A one-dimensional cluster A₃BC with contact forces

The real line holds three bosons A of mass 1, one particle B of mass 1 and a fixed centre C. H = Σpᵢ²/2mᵢ + Σgᵢⱼδ(xᵢ − xⱼ) over ten pairs (ħ = 1), where g(AA) = −2, g(AB) = −3, g(AC) = −1 and g(BC) = −1. Is A₃BC stable, and where is the bottom E of its spectrum?

Decimal bounds, including those on the margin of stability, are rounded outwards (lower ones down, upper ones up). Percentages come from the printed bounds.

A pair of reduced mass μ has the cusp exp(−κ|x|), with κ = −μg: κ(AA) = 2 × 1/2 = 1, κ(AB) = 3 × 1/2 = 3/2, κ(AC) = 1 × 1 = 1 and κ(BC) = 1 × 1 = 1. So A₂ is bound at −½ × 1 × 2 = −1, AB is bound at −½ × 3/2 × 3 = −9/4, AC is bound at −½ × 1 × 1 = −1/2 and BC is bound at −½ × 1 × 1 = −1/2.

Share each particle's kinetic energy equally among its attractive pairs (four for A, four for B), which then have reduced masses μ(AA) = 2, μ(AB) = 2, μ(AC) = 4 and μ(BC) = 4. That gives E ≥ −Σμg²/2 = −47.

Barta: E is at least the least Hψ/ψ of any positive ψ. The product ψ of the ten cusps cancels every δ, and decays in each gap at the rate a = Σκ of the pairs spanning it. With vᵢ = −∂ᵢ ln ψ/mᵢ, the ten orderings up to reflection have
ordering | a | v | Hψ/ψ = −Σ½mv² | probability
AAABC | 9/2, 7, 15/2, 4 | −9/2, −5/2, −1/2, 7/2, 0 | −39/2 | 0.1042
AAACB | 9/2, 7, 15/2, 11/2 | −9/2, −5/2, −1/2, 0, 11/2 | −57/2 | 0.0757
AABAC | 9/2, 7, 13/2, 4 | −9/2, −5/2, 1/2, 5/2, 0 | −33/2 | 0.1202
AABCA | 9/2, 7, 13/2, 9/2 | −9/2, −5/2, 1/2, 0, 9/2 | −47/2 | 0.1068
AACAB | 9/2, 7, 7, 11/2 | −9/2, −5/2, 0, 3/2, 11/2 | −59/2 | 0.0812
AACBA | 9/2, 7, 7, 9/2 | −9/2, −5/2, 0, 5/2, 9/2 | −53/2 | 0.0992
ABAAC | 9/2, 7, 13/2, 4 | −9/2, −5/2, 1/2, 5/2, 0 | −33/2 | 0.1202
ABACA | 9/2, 7, 13/2, 9/2 | −9/2, −5/2, 1/2, 0, 9/2 | −47/2 | 0.1068
ACAAB | 9/2, 13/2, 7, 11/2 | −9/2, 0, −1/2, 3/2, 11/2 | −53/2 | 0.0874
BAAAC | 11/2, 7, 13/2, 4 | −11/2, −3/2, 1/2, 5/2, 0 | −39/2 | 0.0983
The least value, in AACAB, proves E ≥ −59/2 = −29.5000. The probabilities go as 1/Πa, and averaging with their unrounded values gives E ≤ −323395/14416 ≤ −22.4330.

The v need not be a gradient. Squaring ∂ᵢ + mᵢvᵢ proves E ≥ −max Σ½mv² whenever the separation speeds of two neighbours, before and after their exchange, add up to at least −2g: 4 for AA, 6 for AB, 2 for AC and 2 for BC. The centre C keeps v = 0. The optimum rounds to this, with v reversed and negated in mirror images.
ordering | v | Σ½mv²
AAABC | −5.38, −3.38, −1.38, 2.21, 0 | 23.57865
AAACB | −4.67, −2.67, −0.67, 0, 4.21 | 23.5554
AABAC | −5.57, −3.57, −0.66, 1.75, 0 | 23.63395
AABCA | −4.94, −2.94, 0.07, 0, 3.75 | 23.5573
AACAB | −4.1, −2.1, 0, 1.33, 4.91 | 23.5485
AACBA | −4.22, −2.22, 0, 2.07, 4.49 | 23.5909
ABAAC | −5.69, −3.44, −0.35, 1.65, 0 | 23.52735
ABACA | −5.1, −2.77, 0.22, 0, 3.65 | 23.5269
ACAAB | −3.54, 0, −0.1, 1.9, 5.57 | 23.58825
BAAAC | −6.21, −2.46, −0.46, 1.54, 0 | 23.59945
In AACBA, for instance, AA has 2 × 2 = 4, AC has 2.22 − 0.22 = 2 with ACABA, CB has 2.07 − 0.07 = 2 with AABCA and BA has 2.42 + 3.58 = 6 with AACAB. Hence E ≥ −23.63395.

For an upper bound, let the rate in a gap depend freely on the two groups that it separates: a = 4.5 for A–A₂BC, 5.3 for B–A₃C, 5.8 for C–A₃B, 7.2 for A₂–ABC, 7.2 for AB–A₂C, 7.4 for AC–A₂B and 8.2 for BC–A₃.
ordering | probability, rounded to sum to 1 | v | Σ½mv² | contacts Σga
AAABC | 0.0831 | −4.5, −2.7, −1, 2.4, 0 | 17.15 | −9 − 14.4 − 24.6 − 5.8 = −53.8
AAACB | 0.0909 | −4.5, −2.7, −1, 0, 5.3 | 28.32 | −9 − 14.4 − 8.2 − 5.3 = −36.9
AABAC | 0.0921 | −4.5, −2.7, −0.2, 1.6, 0 | 15.07 | −9 − 21.6 − 22.2 − 5.8 = −58.6
AABCA | 0.1187 | −4.5, −2.7, −0.2, 0, 4.5 | 23.92 | −9 − 21.6 − 7.4 − 4.5 = −42.5
AACAB | 0.1035 | −4.5, −2.7, 0, 1.9, 5.3 | 29.62 | −9 − 7.2 − 7.2 − 15.9 = −39.3
AACBA | 0.1220 | −4.5, −2.7, 0, 2.7, 4.5 | 27.54 | −9 − 7.2 − 7.2 − 13.5 = −36.9
ABAAC | 0.0921 | −4.5, −2.7, −0.2, 1.6, 0 | 15.07 | −13.5 − 21.6 − 14.8 − 5.8 = −55.7
ABACA | 0.1187 | −4.5, −2.7, −0.2, 0, 4.5 | 23.92 | −13.5 − 21.6 − 7.4 − 4.5 = −47
ACAAB | 0.1007 | −4.5, 0, 0.2, 1.9, 5.3 | 26.00 | −4.5 − 7.4 − 14.4 − 15.9 = −42.2
BAAAC | 0.0782 | −5.3, −1.9, −0.2, 1.6, 0 | 17.15 | −15.9 − 14.4 − 14.8 − 5.8 = −50.9
The unrounded entries give E ≤ −22.9357, and sums of 3, 8 and 24 such functions, with identical particles told apart and then symmetrized, give −23.0724, −23.1862 and −23.2698 (2.9 s).

Against E ≤ −23.2698, relative gaps are 102% for shared kinetic energy, 27% for Barta and 1.3% for the unrounded v, whose bound is −23.5671 (20 ms). Uncertified, the optimum's multipliers (and the trial state) give probability 0.152 (0.137) to AACBA, 0.127 (0.125) to ABACA and 0.127 (0.124) to AABCA, the trial state's three likeliest orderings, while ⟨δ⟩ is 2.23 (2.21) for AA, 2.53 (2.50) for AB, 2.70 (2.64) for AC and 2.90 (2.78) for BC.

The same bound on the fragments gives thresholds of at least −15.8653 for C + A₃B, at least −11.6488 for A + A₂BC, at least −7.8667 for B + A₃C, at least −7.7074 for AC + A₂B, at least −5.2909 for A₂ + ABC, at least −5.0278 for AB + A₂C and −9/2 for BC + A₃. So A₃BC is stable, by at least 7.4045, or about 32% of |E|.